A spin-6 Bose gas with collision energies 1, 4, 0, 5, 2, 9, 6: bounds for all particle numbers

N bosons of spin f = 6 share one spatial mode, so each has 13 states. With n_F the number of pairs of total spin F = 0, 2, 4, 6, 8, 10, 12,
H = n₀ + 4 n₂ + 5 n₆ + 2 n₈ + 9 n₁₀ + 6 n₁₂.
Bound the ground-state energy E_N for every N, and the energy per pair e = lim 2E_N/N².

Bounds are rounded outwards (lower ones down, upper ones up), and the certificate's constant and x_F terms down. Gaps and percentages come from the printed numbers, and pair fractions are rounded to sum to 1.

The energy per pair is linear in the fractions x_F of pairs with each F, and any condensate bounds it from above. In one Zeeman state the x_F are squared Clebsch–Gordan coefficients, and the energies are about 6 for |6⟩, 7.435 for |5⟩, 5.402 for |4⟩, 5.618 for |3⟩, 4.599 for |2⟩, 4.869 for |1⟩ and 4.663 for |0⟩. The lowest has x = (0, 0, 490/2431, 504/3553, 36/247, 1320/7429, 2475/7429). Among all superpositions of two Zeeman states, the following have the two lowest interior minima. The state √p |4⟩ + √(1 − p) |−4⟩ has at most 5.4018 p² + 5.4018 (1 − p)² + 4.7023 p(1 − p), which is at most 3.877 at p = 1/2. The state √p |6⟩ + √(1 − p) |−4⟩ has at most 6 p² + 5.4018 (1 − p)² + 5.3237 p(1 − p), which is at most 4.167 at p = 0.451. Varying all 13 amplitudes gives e ≤ 3.861, with x ≈ (0.077, 0, 0.136, 0.002, 0.383, 0.198, 0.204).

For k = 1, …, 12, the rank-k multipole's square, N + 2 Σ R_k(F) n_F with the 6j symbol R_k(F) = 13{6 6 F; 6 6 k}, isn't negative. So G_k = Σ R_k(F) x_F ≥ −1/(N − 1), which tends to 0. Minimizing over the x_F under such conditions bounds e from below. Start from e ≥ 0 at x₄ = 1, and each time impose the violated one that gains most. Only the closest runners-up are named, and bounds come from the unrounded minima.
1. G₁ = (−42 x₀ − 39 x₂ − 32 x₄ − 21 x₆ − 6 x₈ + 13 x₁₀ + 36 x₁₂)/42 is −16/21 there. Imposing G₁ ≥ 0 gives e ≥ 2.571, at x₈ = 6/7 and x₁₂ = 1/7. In its place, G₉ (which was −0.35) would give 1.072, G₇ (which was −0.065) would give 0.633 and G₄ (which was −0.37) would give 0.268.
2. G₆ = (14212 x₀ − 1938 x₂ − 3800 x₄ + 5253 x₆ − 4710 x₈ + 5797 x₁₀ + 484 x₁₂)/14212 is −0.279 there. Imposing G₆ ≥ 0 gives e ≥ 2.983, at x₀ ≈ 0.1697, x₈ ≈ 0.5419 and x₁₂ ≈ 0.2884. In its place, G₂ (which was −0.32) would give 2.671 and G₅ (which was −0.14) would give 2.655.
3. G₇ = (−106590 x₀ + 36822 x₂ − 6935 x₄ − 8145 x₆ + 8145 x₈ + 29425 x₁₀ + 1089 x₁₂)/106590 is −0.125 there. Imposing G₇ ≥ 0 gives e ≥ 3.822, at x₀ ≈ 0.027, x₄ ≈ 0.434, x₁₀ ≈ 0.189 and x₁₂ ≈ 0.350. In its place, G₉ (which was −0.0041) would give 3.008.
4. G₉ = (−9044 x₀ + 4522 x₂ − 3192 x₄ + 1505 x₆ + 2762 x₈ + 349 x₁₀ + 4 x₁₂)/9044 is −0.173 there. Imposing G₉ ≥ 0 gives e ≥ 3.844, at x₀ ≈ 0.077, x₄ ≈ 0.137, x₈ ≈ 0.385, x₁₀ ≈ 0.197 and x₁₂ ≈ 0.204. In its place, G₄ (which was −0.066) would give 3.828.
All 12 now hold. As Σ x_F = 1,
x₀ + 4 x₂ + 5 x₆ + 2 x₈ + 9 x₁₀ + 6 x₁₂ ≥ 3.8446 + 2.181 G₁ + 6.327 G₆ + 6.863 G₇ + 0.1276 G₉ + 0.6087 x₂ + 0.4105 x₆,
so for every N, 3.8446 N(N − 1) − 15.4986 N ≤ 2E_N ≤ 3.861 N(N − 1). This certificate is rounded.

Unrounded, the best condensate has, for k ≤ 8, G₁ ≈ 0, G₂ ≈ 0, G₃ ≈ 0, G₄ ≈ 0.20, G₅ ≈ 0, G₆ ≈ 0.0023, G₇ ≈ 0, G₈ ≈ 0.29. With its energy rounded up to 3.861, the excess of 0.0164 over 3.8446 comes from the certificate's terms (multiplier times value in the unrounded state), led by 6.327·0.00225 for G₆ (87%) and 0.4105·0.00225 for x₆ (6%). The other 7% is rounding.

Any q of the bosons have at least the q-particle ground energy, so that energy per pair also bounds e. It can be taken for the plain H, or after subtracting the best multiples of the G_k.
q | levels | e ≥, plain | e ≥, with G_k | gap | time
2 | 7 | 0.000 | 3.844 | 1.4% | 2 ms
3 | 25 | 1.766 | 3.844 | 1.4% | 0.2 s
4 | 86 | 2.117 | 3.844 | 1.4% | 0.6 s
6 | 676 | 2.767 | 3.845 | 1.4% | 4 s
Gaps are shares of 459/91 − 3.861, the gain over the mean pair energy. So 3.845 ≤ e ≤ 3.861, with the lower bound from the row q = 6, whose own certificate isn't printed. With the energy capped at that upper bound, the linear program proves that the optimal condensate has 0.062 ≤ x₀ and a spin per boson, √(42 G₁), of at most 0.56.

At finite N, the bounds on E_N are:
N | ≥ (same certificate) | ≥ (linear program at this N) | ≤ (diagonalization) | ≤ (condensate)
4 | −8.0 | 8.3 | 12.8 | 23.2
5 | −0.4 | 17.5 | 26.4 | 38.7
6 | 11.1 | 30.0 | 41.6 | 58.0
8 | 45.6 | 63.9 | 86.1 | 108.2
9 | 68.6 | 85.4 | 116.2 | 139.0